A strict-correlation bound on the ground state of six electrons hopping on 8 sites of a face-centred cubic lattice

A finite lattice model has six spin-½ electrons, at most two per site. With coordinates in units of 1/√2, the sites are A (1,1,0), B (0,2,0), C (1,0,1), D (0,1,1), E (2,1,1), F (1,2,1), G (1,1,2), H (2,2,2). The Coulomb pair energy 60/r is rounded to w = 60, 42, 35, 30 at squared distances r² = 1, 2, 3, 4. A pair on one site has w = 120. With n_i counting the particles on site i, the Hamiltonian is Ĥ = T + W, where W is the total repulsion and T hops with amplitude −t = −20 along the bonds AB, AC, AD, AE, AF, BD, BF, CD, CE, CG, DF, DG, EF, EG, EH, FG, FH, GH. E₀ is its lowest eigenvalue.

Bounds are rounded outwards (lower ones down, upper ones up). Gaps come from the printed numbers.

The pair energies are
    A   B   C   D   E   F   G   H
A 120  60  60  60  60  60  42  35
B     120  35  60  35  60  35  30
C         120  60  60  42  60  35
D             120  42  60  60  35
E                 120  60  60  60
F                     120  60  60
G                         120  60
H                             120

Upper bounds. Without hopping, a best configuration (list of occupied sites) is ABCDHH, with repulsion 725, so E₀ ≤ 725. A trial vector from diagonalizing 3136 states of least |S_z| gives E₀ ≤ 520.50, with ⟨n⟩ = A 0.48, B 1.28, C 1.11, D 0.48, E 0.48, F 0.41, G 0.48, H 1.28. Gaps are relative to the 204.50 that hopping gains.

Lower bounds. For any potential u, Ĥ = (T + Σ u_i n_i) + (W − Σ u_i n_i). The first part describes free fermions, and is at least the sum of its lowest filled levels, which are rounded down here. The second is classical, and is at least its minimum over the 784 configurations.
1. Take u = 0. The filled levels sum to −2·93.46 − 2·28.29 − 2·12.97 = −269.44. The classical minimum is 725, at ABCDHH (tied with BBCEGH). So E₀ ≥ 455.56 (gap 32%).
2. Take the mean field of the trial occupations, Σ_{j≠i} w_ij ⟨n_j⟩ + 60⟨n_i⟩, rounded and shifted: u = (49, 0, 19, 49, 49, 70, 49, 0). The filled levels sum to −2·54.58 − 2·12.92 + 2·4.12 = −126.76. The classical minimum is 734 − 196 = 538, at ABDEGH. So E₀ ≥ 411.24 (gap 53%).
3. Maximize over u, which is Kohn–Sham theory with the strictly correlated functional, and round: u = (2, 0, 9, 2, 2, 9, 2, 0). The filled levels sum to −2·89.75 − 2·27.31 − 2·7.21 = −248.54. The classical minimum is 727 − 15 = 712, at ABCDEH (tied with ABCDGH, ABCDHH, ABCEGH, ABCFGH, BBCEGH, BCDEFH and BCDEGH). So E₀ ≥ 463.46 (gap 28%).

Before u is rounded, mixtures of the free ground states and of the classical minima share one density, A 0.57, B 1.02, C 1.00, D 0.57, E 0.57, F 0.69, G 0.57, H 1.02 (uncertified; rounding makes them total 6.01). The determinant of the filled levels is itself a trial state, with energy at most 548.1. The gap of 57.04 has two sources: the trial vector lies 16.77 above step 3's sum of levels and 40.27 above its classical minimum. Eight of the vector's likeliest configurations are
configuration | repulsion W | Σu | W − Σu above its minimum | probability
ABCDHH | 725 | 13 | 0 | 0.025
BBCEGH | 725 | 13 | 0 | 0.025
BBCCHH | 760 | 18 | 30 | 0.022
ABCFGH | 734 | 22 | 0 | 0.022
BCDEFH | 734 | 22 | 0 | 0.022
ABCDEH | 727 | 15 | 0 | 0.019
ABCDGH | 727 | 15 | 0 | 0.019
ABCEGH | 727 | 15 | 0 | 0.019

Changing the hopping, with u optimized anew and each gap relative to that hopping's gain:
t | E₀ ≥, with u = 0 | E₀ ≥, best u | E₀ ≤ | gap
1 | 711.5 | 714.09 | 722.02 | 266%
3 | 684.5 | 689.50 | 709.51 | 129%
10 | 590.2 | 597.33 | 640.82 | 52%
20 | 455.5 | 463.46 | 520.50 | 28%
30 | 320.8 | 329.27 | 393.61 | 19%
100 | −622.1 | −610.78 | −532.59 | 6.2%